# Anderson's bound from overlapping clusters, with boundary terms: the π electrons of glyoxylic acid with its O5–H7 bond stretched to 1.45 Å

Glyoxylic acid (C₂H₂O₃, SMILES O=CC(=O)O, with its heavy atoms numbered from the left), with its O5–H7 bond stretched from 0.97 to 1.45 Å. Bond lengths in Å: O1–C2 1.19; C3–O4 1.20. We keep 6 electrons in 5 atom-centred combinations of RHF/6-31G* orbitals, and freeze the other 32. They are 1 = p(O1), 2 = p(C2), 3 = p(C3), 4 = p(O4), 5 = p(O5). Only the Coulomb integrals (pp|qq) are kept, and the mean field of the others is included in h. Off-diagonal elements of h that are smaller than 40 millihartree are dropped.

H = Σ h_pq E_pq + ½ Σ (pq|rs) (E_pq E_rs − δ_qr E_ps), where E_pq = a†_p↑ a_q↑ + a†_p↓ a_q↓. It is defined by these rounded integrals, in units of 10 millihartree, with h_pq = h_qp and (pq|rs) = (qp|rs) = (rs|pq). Any others are zero.
h11 = −181, h22 = −171, h33 = −200, h44 = −196, h55 = −221, h12 = −17, h23 = −11, h34 = −18, h35 = −14
(11|11) = 82, (11|22) = 38, (11|33) = 21, (11|44) = 15, (11|55) = 19, (22|22) = 64, (22|33) = 30, (22|44) = 21, (22|55) = 21, (33|33) = 66, (33|44) = 39, (33|55) = 36, (44|44) = 81, (44|55) = 23, (55|55) = 80

Proved bounds are rounded outwards, and the gaps between them come from the printed numbers. Means, estimates and other approximate numbers below are rounded one at a time, so a list of them can miss its exact total in the last digit, and one that shows as zero may just be small. The bounds and gains that are used to compare choices come from unrounded coefficients, so a proof with rounded ones can differ from them. Choices that are combined are tuned again together, so their gains do not simply add.

The aim is to bound the lowest energy E of 6 electrons from below. If H is a sum of terms H_c on small clusters, and each has the lowest level e_c, then every H_c − e_c is a sum of squares, and E ≥ Σ e_c. Let z1 = E_11 − 1 be the excess of electrons in orbital 1, S1 its spin, T12 = E_12 + E_21 a hop and P12 = (E_12² + E_21²)/2 a pair hop, and so on.

## A trial state

For an upper bound use a Gutzwiller state ψ. Start from the determinant with these molecular orbitals, given as unnormalized combinations of orbitals 1 to 5:
two electrons in each of (50, 23, 4, −1, 0), (−1, 1, 8, −4, 50) and (−2, 3, 20, 50, −1)
Expand it in occupations of the original orbitals, and multiply each term by g_p for every doubly occupied p, with g = (0.4, 0.95, 0.95, 0.5, 0.6).
Summing exactly over its determinants gives ⟨z⟩ ≈ (0.19, −0.20, −0.28, 0.41, 0.88) and E ≤ −805.97.

## Making H short-ranged

Choose a few clusters so that every hop and exchange integral lies in one, preferring those whose couplings are strong and share an orbital: A = {1, 2, 3}, B = {2, 3, 4}, C = {2, 3, 5} and D = {3, 4, 5}. We allow at most four clusters of three orbitals, and stop sooner if an extra one would add little in that respect.
In terms of the z, H has the constant −706, the linear terms −47 z1 − 29 z2 − 41 z3 − 57.5 z4 − 82 z5, and the repulsion ½ Σ J_pq z_p z_q, with J_pq = (pp|qq). The repulsion reaches beyond the clusters, so split it into a part that fits inside them and a long-ranged part W(z) that is a sum of squares when the charges add up to zero. The more is kept inside, the less is lost with W. Tuned numerically for clusters that share each term equally, and rounded, the part inside is
21.4 z1² + 9.2 z2² + 3.6 z3² + 28.9 z4² + 29.5 z5² − 4.2 z1 z2 − 12.1 z1 z3 − 9 z2 z3 + 0.1 z2 z4 − 3.4 z2 z5 − 1.9 z3 z4 − 3.4 z3 z5 + 1.5 z4 z5
Exact elimination shows that the rest, W, is nonnegative for charges that add up to zero. So W(z − m) ≥ 0 for m = (0.2, −0.2, −0.3, 0.4, 0.9), which is near ⟨z⟩ and has the same sum as z. Dropping that square leaves W(z) − W(z − m), which has at most a constant and terms that are linear in z. Since Σ z = 1, we can also take a tuned chemical potential μ = −18 from every linear term and put it in the constant, which matters because the number of electrons in a cluster is not fixed. Then
H ≥ −728.119 − 16.43 z1 + 6.94 z2 + 10 z3 − 24.32 z4 − 49.4 z5 + 21.4 z1² + 9.2 z2² + 3.6 z3² + 28.9 z4² + 29.5 z5² − 4.2 z1 z2 − 12.1 z1 z3 − 9 z2 z3 + 0.1 z2 z4 − 3.4 z2 z5 − 1.9 z3 z4 − 3.4 z3 z5 + 1.5 z4 z5 − 17 T12 − 11 T23 − 18 T34 − 14 T35

## Equal shares

Divide each term about equally among the clusters that contain it:
HA = −16.43 z1 + 2.3 z2 + 2.5 z3 + 21.4 z1² + 3.1 z2² + 0.9 z3² − 4.2 z1 z2 − 17 T12 − 12.1 z1 z3 − 3 z2 z3 − 3.7 T23
HB = 2.3 z2 + 2.5 z3 − 12.2 z4 + 3.1 z2² + 0.9 z3² + 14.4 z4² − 3 z2 z3 − 3.7 T23 + 0.1 z2 z4 − 0.9 z3 z4 − 9 T34
HC = 2.34 z2 + 2.5 z3 − 24.7 z5 + 3 z2² + 0.9 z3² + 14.8 z5² − 3 z2 z3 − 3.6 T23 − 3.4 z2 z5 − 1.7 z3 z5 − 7 T35
HD = 2.5 z3 − 12.12 z4 − 24.7 z5 + 0.9 z3² + 14.5 z4² + 14.7 z5² − z3 z4 − 9 T34 − 1.7 z3 z5 − 7 T35 + 1.5 z4 z5

| cluster | lowest level, rounded down, with its three best numbers of electrons |
| --- | --- |
| A | −25.33 with 2 (singlet); −25.36 with 3 (doublet); −25.37 with 4 (singlet) |
| B | −15.16 with 2 (singlet); −15.23 with 3 (doublet); −11.58 with 4 (singlet) |
| C | −15.83 with 2 (singlet); −17.79 with 3 (doublet); −17.74 with 4 (singlet) |
| D | −20.04 with 3 (doublet); −26.24 with 4 (singlet); −17.32 with 5 (doublet) |

So E ≥ −728.119 − 25.37 − 15.23 − 17.79 − 26.24 = −812.749.

## Where the clusters disagree

The bound can be low because we dropped a square, or because the separate ground states of the clusters fail to fit together into one state of all the electrons. To fit, they must at least agree about the orbitals that they share. We compare seven types of operator on those orbitals: charges, squared charges, products of charges, hops, spin couplings, pair hops and hops times charges, by which we mean (z_p + z_q) T_pq. Here are the means in those ground states, for up to three operators of each type, on which they differ most.

| operator | in each cluster | in ψ |
| --- | --- | --- |
| z2 | −0.29 in A, −0.06 in B, −0.12 in C | −0.20 |
| z3 | 0.90 in A, −0.29 in B, −0.58 in C, −0.20 in D | −0.28 |
| z5 | 0.70 in C, 0.85 in D | 0.88 |
| z2² | 0.46 in A, 0.10 in B, 0.13 in C | 0.34 |
| z3² | 0.90 in A, 0.44 in B, 0.63 in C, 0.42 in D | 0.45 |
| z5² | 0.71 in C, 0.85 in D | 0.88 |
| z2 z3 | −0.33 in A, −0.05 in B, −0.03 in C | 0.04 |
| T23 | 0.70 in A, 0.64 in B, 0.69 in C | 0.36 |
| S2·S3 | −0.04 in A, −0.06 in B, −0.03 in C | −0.01 |
| (z2 + z3) T23 | 0.29 in A, −0.24 in B, −0.50 in C | −0.11 |
| z3 z4 | −0.39 in B, −0.35 in D | −0.39 |
| (z3 + z4) T34 | 0.07 in B, 0.15 in D | 0.12 |
| z3 z5 | −0.61 in C, −0.27 in D | −0.33 |
| T35 | 1.33 in C, 0.84 in D | 0.78 |
| S3·S5 | −0.19 in C, −0.06 in D | −0.05 |
| P35 | 0.13 in C, 0.04 in D | 0.04 |
| (z3 + z5) T35 | 0.10 in C, 0.36 in D | 0.29 |

Adding x times an operator to one cluster and taking it from another leaves the sum unchanged. To first order it raises the bound by x times the difference of the means, so it should be added where its mean is larger. But that holds only until another level of a cluster becomes its lowest, which can be almost at once, as tuning μ tends to leave two levels nearly tied. So the means are only a guide. Even operators that aren't in H can be moved.

Here is the bound when some types of operator may be moved in the best way, with μ and the split of the repulsion tuned again each time (computed, not proved). With exactly equal shares it is about −812.66, and all the types together would give about −806.76. To find which of them matter, add them one at a time, best first. Stop at four, or once all the rest would gain less than 1 millihartree or 8% of the remaining gap to the upper bound. Besides rounding, two things can make a proof fall short of these bounds: its tuning favours small coefficients, and leaves W a safety margin.

Alone: charges, −811.04; squared charges, −812.15; products of charges, −811.81; hops, −811.01; spin couplings, −811.37; pair hops, −812.32; hops times charges, −812.06. Take the hops.

Adding next: charges, −809.78; squared charges, −808.28; products of charges, −810.02; spin couplings, −810.62; pair hops, −810.98; hops times charges, −810.06. Take the squared charges.

Adding next: charges, −807.45; products of charges, −807.79; spin couplings, −807.96; pair hops, −808.25; hops times charges, −807.73. Take the charges.

Adding next: products of charges, −806.89; spin couplings, −807.10; pair hops, −807.43; hops times charges, −807.07. Take the products of charges.

## A second bound

Tuned again for that choice, and rounded, the part inside is
42.3 z1² + 27.3 z2² − 7.8 z3² + 24.1 z4² + 19.6 z5² + 34.7 z1 z2 − 18.4 z1 z3 − 15.4 z2 z3 − 4 z2 z5 − 18.1 z3 z4 − 25.1 z3 z5 − 13.7 z4 z5
Exact elimination shows that the new W is also nonnegative for charges that add up to zero. With the same m, and μ = −14.4,
H ≥ −731.887 − 22.5 z1 + 1.46 z2 + 25.55 z3 − 15.28 z4 − 35.73 z5 + 42.3 z1² + 27.3 z2² − 7.8 z3² + 24.1 z4² + 19.6 z5² + 34.7 z1 z2 − 18.4 z1 z3 − 15.4 z2 z3 − 4 z2 z5 − 18.1 z3 z4 − 25.1 z3 z5 − 13.7 z4 z5 − 17 T12 − 11 T23 − 18 T34 − 14 T35

Letting the hops, squared charges, charges and products of charges move, and rounding, gives
HA = −22.5 z1 − 2.2 z2 + 2 z3 + 42.3 z1² + 27 z2² + 0.9 z3² + 34.7 z1 z2 − 17 T12 − 18.4 z1 z3 − 16 z2 z3 − 11 T23
HB = 0
HC = 3.66 z2 + 0.1 z3 − 17.9 z5 + 0.3 z2² + 0.1 z3² + 8.6 z5² + 0.6 z2 z3 − 4 z2 z5 − 1.2 z3 z5 − 3.1 T35
HD = 23.45 z3 − 15.28 z4 − 17.83 z5 − 8.8 z3² + 24.1 z4² + 11 z5² − 18.1 z3 z4 − 18 T34 − 23.9 z3 z5 − 10.9 T35 − 13.7 z4 z5

| cluster | lowest level, rounded down, with its three best numbers of electrons |
| --- | --- |
| A | −25.66 with 2 (singlet); −25.67 with 3 (doublet); −25.71 with 4 (singlet) |
| B | 0 with 0 (singlet); 0 with 2 (singlet); 0 with 4 (singlet) |
| C | −10.17 with 3 (doublet); −10.26 with 4 (singlet); −10.3 with 5 (doublet) |
| D | −39.28 with 2 (singlet); −39.26 with 4 (singlet); −39.06 with 6 (singlet) |

So E ≥ −731.887 − 25.71 − 10.3 − 39.28 = −807.177.

The lower bound is at most 1.21 below the upper bound. Evaluating each nonnegative part in ψ shows where that slack lies.

| part | slack |
| --- | --- |
| the dropped square W(z − m) | 0.07 |
| cluster A, above its lowest level | 0.41 |
| cluster B, above its lowest level | 0.00 |
| cluster C, above its lowest level | 0.26 |
| cluster D, above its lowest level | 0.46 |
| rounding of the total and of the rows above | 0.01 |

## Result

So, rounding outwards, −807.18 ≤ E ≤ −805.97 is proved for this Hamiltonian. The window is 1.21 wide (about 12 millihartree). Diagonalizing in floating point gives E ≈ −806.09, which isn't part of the proof.

# The same method for 9 electrons in 6 orbitals of the methylperoxyl radical with its C–H6 bond stretched to 1.30 Å

The methylperoxyl radical (CH₃O₂, SMILES CO[O], with its heavy atoms numbered from the left), with its C–H6 bond stretched from 1.09 to 1.30 Å. We keep 9 electrons in 6 atom-centred combinations of ROHF/6-31G orbitals of the doublet, and freeze the other 16. They are 1 = sp(O2), 2 = p(O2), 3 = p(O3), 4 = p′(O3), 5 = sp(C→H6), 6 = s(H6). Only the Coulomb integrals (pp|qq) and the larger exchange integrals (pq|pq) are kept, and the mean field of the others is included in h. Off-diagonal elements of h that are smaller than 30 millihartree are dropped.

H = Σ h_pq E_pq + ½ Σ (pq|rs) (E_pq E_rs − δ_qr E_ps), where E_pq = a†_p↑ a_q↑ + a†_p↓ a_q↓. It is defined by these rounded integrals, in units of 10 millihartree, with h_pq = h_qp and (pq|rs) = (qp|rs) = (rs|pq). Any others are zero.
h11 = −460, h22 = −434, h33 = −394, h44 = −393, h55 = −288, h66 = −233, h14 = 8, h15 = 5, h23 = −12, h25 = −9, h56 = −29
(11|11) = 93, (11|22) = 75, (11|33) = 33, (11|44) = 33, (11|55) = 29, (11|66) = 21, (22|22) = 80, (22|33) = 36, (22|44) = 35, (22|55) = 32, (22|66) = 23, (33|33) = 83, (33|44) = 74, (33|55) = 22, (33|66) = 19, (44|44) = 81, (44|55) = 23, (44|66) = 19, (55|55) = 75, (55|66) = 44, (66|66) = 77
(12|12) = 10, (34|34) = 4

The aim is to bound the lowest energy E of 9 electrons from below.

## A trial state

For an upper bound use a Gutzwiller state ψ. Start from the determinant with these molecular orbitals, given as unnormalized combinations of orbitals 1 to 6:
two electrons in each of (20, 0, 0, 0, 0, 1), (0, 20, 6, 0, 1, −1), (0, 0, 0, 1, 0, 0) and (0, 0, −1, 0, 18, 20)
one up electron in (0, −6, 20, 0, 0, 1)
Expand it in occupations of the original orbitals, and multiply each term by g_p for every doubly occupied p, with g = (0.95, 0.75, 0.95, 0.95, 0.95, 0.6).
Summing exactly over its determinants gives ⟨z⟩ ≈ (1.00, 0.86, 0.13, 1.00, 0.10, −0.08) and E ≤ −2072.41.

## Making H short-ranged

Choose a few clusters so that every hop and exchange integral lies in one, preferring those whose couplings are strong and share an orbital: A = {1, 2, 3, 4}, B = {1, 2, 3, 5} and C = {1, 2, 5, 6}. We allow at most three clusters of four orbitals, and stop sooner if an extra one would add little in that respect.
In terms of the z, H has the constant −1691, the linear terms −227.5 z1 − 198 z2 − 170.5 z3 − 170.5 z4 − 100.5 z5 − 68.5 z6, and the repulsion ½ Σ J_pq z_p z_q, with J_pq = (pp|qq) − ½ (pq|pq) for p ≠ q and J_pp = (pp|pp). An exchange integral also contributes (pq|pq)(P_pq − 2 S_p·S_q). The repulsion reaches beyond the clusters, so split it into a part that fits inside them and a long-ranged part W(z) that is a sum of squares when the charges add up to zero. Tuned numerically for clusters that share each term equally, and rounded, the part inside is
36.8 z1² + 21.9 z2² + 9.2 z3² − 3.4 z5² + 6.4 z6² + 42.6 z1 z2 − 4.2 z1 z4 − 5.2 z1 z5 − 6.7 z1 z6 − 3.9 z2 z3 − 8.1 z2 z4 − 12.4 z2 z5 − 14.4 z2 z6 + 0.2 z3 z4 − 1.9 z3 z5 − 28.7 z5 z6
Exact elimination shows that the rest, W, is nonnegative for charges that add up to zero. So W(z − m) ≥ 0 for m = (1, 0.9, 0.1, 1, 0.1, −0.1), which is near ⟨z⟩ and has the same sum as z. Dropping that square leaves W(z) − W(z − m), which has at most a constant and terms that are linear in z. Since Σ z = 3, we can also take a tuned chemical potential μ = −12.1 from every linear term and put it in the constant, which matters because the number of electrons in a cluster is not fixed. Then
H ≥ −1908.937 − 130.19 z1 − 78.13 z2 − 10.74 z3 + 6.17 z4 + 12.06 z5 + 26.71 z6 + 36.8 z1² + 21.9 z2² + 9.2 z3² − 3.4 z5² + 6.4 z6² + 42.6 z1 z2 − 4.2 z1 z4 − 5.2 z1 z5 − 6.7 z1 z6 − 3.9 z2 z3 − 8.1 z2 z4 − 12.4 z2 z5 − 14.4 z2 z6 + 0.2 z3 z4 − 1.9 z3 z5 − 28.7 z5 z6 − 20 S1·S2 + 10 P12 + 8 T14 + 5 T15 − 12 T23 − 9 T25 − 8 S3·S4 + 4 P34 − 29 T56

## Equal shares

Divide each term about equally among the clusters that contain it:
HA = −43.4 z1 − 26 z2 − 5.4 z3 + 6.17 z4 + 12.3 z1² + 7.3 z2² + 4.6 z3² + 14.2 z1 z2 − 6.7 S1·S2 + 3.3 P12 − 4.2 z1 z4 + 8 T14 − 1.9 z2 z3 − 6 T23 − 8.1 z2 z4 + 0.2 z3 z4 − 8 S3·S4 + 4 P34
HB = −43.4 z1 − 26 z2 − 5.34 z3 + 6 z5 + 12.3 z1² + 7.3 z2² + 4.6 z3² − 1.7 z5² + 14.2 z1 z2 − 6.7 S1·S2 + 3.3 P12 − 2.6 z1 z5 + 2.5 T15 − 2 z2 z3 − 6 T23 − 6.2 z2 z5 − 4.5 T25 − 1.9 z3 z5
HC = −43.39 z1 − 26.13 z2 + 6.06 z5 + 26.71 z6 + 12.2 z1² + 7.3 z2² − 1.7 z5² + 6.4 z6² + 14.2 z1 z2 − 6.6 S1·S2 + 3.4 P12 − 2.6 z1 z5 + 2.5 T15 − 6.7 z1 z6 − 6.2 z2 z5 − 4.5 T25 − 14.4 z2 z6 − 28.7 z5 z6 − 29 T56

| cluster | lowest level, rounded down, with its three best numbers of electrons |
| --- | --- |
| A | −44.14 with 6 (triplet); −44.22 with 7 (doublet); −44.23 with 8 (singlet) |
| B | −44.55 with 4 (singlet); −44.62 with 6 (singlet); −44.74 with 8 (singlet) |
| C | −80.42 with 2 (singlet); −79.76 with 3 (doublet); −80.55 with 6 (singlet) |

So E ≥ −1908.937 − 44.23 − 44.74 − 80.55 = −2078.457.

## Where the clusters disagree

The bound can be low because we dropped a square, or because the separate ground states of the clusters fail to fit together into one state of all the electrons. Here are the means in those ground states, for up to three operators of each type, on which they differ most.

| operator | in each cluster | in ψ |
| --- | --- | --- |
| z5 | 1.00 in B, 0.08 in C | 0.10 |
| z5² | 1.00 in B, 0.37 in C | 0.37 |
| z1 z5 | 1.00 in B, 0.08 in C | 0.10 |
| T15 | 0.00 in B, −0.12 in C | −0.08 |
| (z1 + z5) T15 | 0.00 in B, −0.08 in C | −0.06 |
| z2 z5 | 1.00 in B, 0.07 in C | 0.08 |
| T25 | 0.00 in B, 0.26 in C | 0.23 |
| (z2 + z5) T25 | 0.00 in B, 0.18 in C | 0.14 |

Here is the bound when some types of operator may be moved in the best way, with μ and the split of the repulsion tuned again each time (computed, not proved). With exactly equal shares it is about −2078.21, and all the types together would give about −2072.52.

Alone: charges, −2073.43; squared charges, −2075.26; products of charges, −2073.60; hops, −2075.20; spin couplings, −2076.31; pair hops, −2077.51; hops times charges, −2077.78. Take the charges.

Adding next: squared charges, −2073.24; products of charges, −2073.35; hops, −2073.24; spin couplings, −2072.85; pair hops, −2073.35; hops times charges, −2073.35. Take the spin couplings.

Adding next: squared charges, −2072.76; products of charges, −2072.79; hops, −2072.83; pair hops, −2072.84; hops times charges, −2072.83. Take the squared charges.

Adding next: products of charges, −2072.69; hops, −2072.57; pair hops, −2072.75; hops times charges, −2072.65. Take the hops.

## A second bound

Tuned again for that choice, and rounded, the part inside is
27 z1² + 17.5 z2² + 28 z3² + 27 z4² + 28 z5² + 33 z6² + 28 z1 z2 − 4 z1 z6 − z2 z4 − 5 z2 z6 + 45 z3 z4 − z3 z5 + 29 z5 z6
Exact elimination shows that the new W is also nonnegative for charges that add up to zero. With the same m, and μ = −14.7,
H ≥ −1900.1 − 99.3 z1 − 60.8 z2 − 60.3 z3 − 60.3 z4 − 2.3 z5 + 17.7 z6 + 27 z1² + 17.5 z2² + 28 z3² + 27 z4² + 28 z5² + 33 z6² + 28 z1 z2 − 4 z1 z6 − z2 z4 − 5 z2 z6 + 45 z3 z4 − z3 z5 + 29 z5 z6 − 20 S1·S2 + 10 P12 + 8 T14 + 5 T15 − 12 T23 − 9 T25 − 8 S3·S4 + 4 P34 − 29 T56

Letting the charges, spin couplings, squared charges and hops move, and rounding, gives
HA = −33.1 z1 − 17.5 z2 − 48.1 z3 − 60.3 z4 + 9 z1² + 6 z2² + 14 z3² + 27 z4² + 9.3 z1 z2 − 4.3 T12 − 6.7 S1·S2 + 3.3 P12 − 1.6 T13 + 8 T14 − 6 T23 − 2.1 S2·S3 − z2 z4 + 45 z3 z4 − 8 S3·S4 + 4 P34
HB = −33.1 z1 − 27.3 z2 − 12.2 z3 − 0.1 z5 + 9 z1² + 5.7 z2² + 14 z3² + 9.3 z1 z2 + 4.2 T12 − 6.7 S1·S2 + 3.3 P12 + 1.6 T13 + 1.3 T15 − 6 T23 + 2.1 S2·S3 − 1.7 T25 − 2.6 S2·S5 − z3 z5
HC = −33.1 z1 − 16 z2 − 2.2 z5 + 17.7 z6 + 9 z1² + 5.8 z2² + 28 z5² + 33 z6² + 9.4 z1 z2 + 0.1 T12 − 6.6 S1·S2 + 3.4 P12 + 3.7 T15 − 4 z1 z6 − 7.3 T25 + 2.6 S2·S5 − 5 z2 z6 + 29 z5 z6 − 29 T56

| cluster | lowest level, rounded down, with its three best numbers of electrons |
| --- | --- |
| A | −51.84 with 5 (doublet); −62.84 with 6 (singlet); −62.81 with 7 (doublet) |
| B | −38.89 with 5 (doublet); −38.92 with 6 (singlet); −38.93 with 7 (doublet) |
| C | −60.59 with 4 (singlet); −70.8 with 5 (doublet); −70.77 with 6 (singlet) |

So E ≥ −1900.1 − 62.84 − 38.93 − 70.8 = −2072.67.

The lower bound is at most 0.26 below the upper bound.

| part | slack |
| --- | --- |
| the dropped square W(z − m) | 0.00 |
| cluster A, above its lowest level | 0.09 |
| cluster B, above its lowest level | 0.07 |
| cluster C, above its lowest level | 0.09 |
| rounding of the total and of the rows above | 0.01 |

## Result

So −2072.67 ≤ E ≤ −2072.41 is proved for this Hamiltonian. The window is 0.26 wide (about 2.6 millihartree). Diagonalizing in floating point gives E ≈ −2072.45, which isn't part of the proof.